Levels of a sum of two powers in two dimensions, bounded by its classical partition function

In the continuum in two dimensions, H = −∇² + V(r) (ħ = 1, mass ½), with V(r) = r^(5/2) + 4r. Bound the lowest level E for |m| = 0, 1, 2, 6, 7, 8 and 10, from integrals of the Boltzmann factor e^(−tV). Errors, in brackets, are relative to the kinetic energy.

Bounds are rounded outwards (lower ones down, upper ones up). Errors come from the printed numbers, unless stated otherwise.

Dividing out r^|m| makes each of these levels a ground state in D = 2 + 2|m| dimensions. There the classical partition function is Z = cJ/t^(D/2), with J = ∫r^(D−1) e^(−tV) dr and c = 2^(1−D)/Γ(D/2). Golden–Thompson gives e^(−tE) ≤ Z for every t (Symanzik's bound). One can instead bound the kinetic energy by the density's entropy (log-Sobolev), and then use Gibbs' variational principle. That raises the bound to E ≥ (D ln(e/2) − ln Z)/t, which is exact for an oscillator. For comparison, Hardy's inequality gives E ≥ min[V + 0.25(D − 2)²/r²]. From above, ψ = e^(−tV/2) has the energy ⟨V⟩ + 0.25t²⟨V′²⟩, where V′ = 4 + 2.5r^(3/2). Integrals are enclosed in interval arithmetic, and errors are measured from the middle of a validated node count's interval.

For m = 0, D = 2, c = 1/2 and 4.9741 < E < 4.9742, with a kinetic energy near 1.91.
- Symanzik, at t = 0.68: J ≈ 0.09484 and ln Z ≈ −2.663, so E ≥ 3.91 (56%).
- Log-Sobolev, at t = 0.52: J ≈ 0.14640, so tE is at least about 0.6137 + 1.9606, and E ≥ 4.950 (1.3%). Numerically, Gibbs' step causes 81% of the unrounded error.
- The trial state, at t = 0.49: ⟨V⟩ ≈ 3.203 and ⟨V′²⟩ ≈ 31.808, so E ≤ 5.12 (7.6%).

The log-Sobolev bound in the other sectors:
|m| | c | t | J | ln Z | lower
1 | 1/8 | 0.56 | 0.063024 | −3.6840 | 8.770 (0.35%)
2 | 1/64 | 0.58 | 0.06192253 | −5.306573 | 12.3236 (0.12%)
6 | 1/5898240 | 0.599 | 2.241311 | −11.195648 | 25.86241 (0.0027%)
7 | 1/165150720 | 0.599 | 9.396933 | −12.582036 | 29.20147 (0.0016%)
8 | 1/5284823040 | 0.599 | 45.07683 | −13.967293 | 32.53863 (0.0017%)
10 | 1/7610145177600 | 0.598 | 1484.044 | −16.702168 | 39.21894 (0.0031%)

The other two lower bounds, the trial state's upper bound, and the true level with its uncertified kinetic energy:
|m| | Hardy | Symanzik | trial state | E between | ⟨T⟩
1 | 5.24 (99.8%) | 6.86 (54%) | 8.841 (1.6%) | 8.7824 and 8.7825 | 3.55
2 | 8.95 (65%) | 9.56 (54%) | 12.358 (0.55%) | 12.32962 and 12.32963 | 5.16
6 | 22.5 (29%) | 19.6 (54%) | 25.8646 (0.016%) | 25.862728 and 25.862729 | 11.7
7 | 25.8 (26%) | 22.1 (53%) | 29.2029 (0.0092%) | 29.201676 and 29.201677 | 13.3
8 | 29.2 (22%) | 24.6 (53%) | 32.5400 (0.0075%) | 32.538880 and 32.538881 | 15.0
10 | 35.8 (19%) | 29.5 (53%) | 39.2214 (0.010%) | 39.219519 and 39.219520 | 18.4

Hardy beats Symanzik for |m| = 6, 7, 8 and 10, but never beats log-Sobolev here.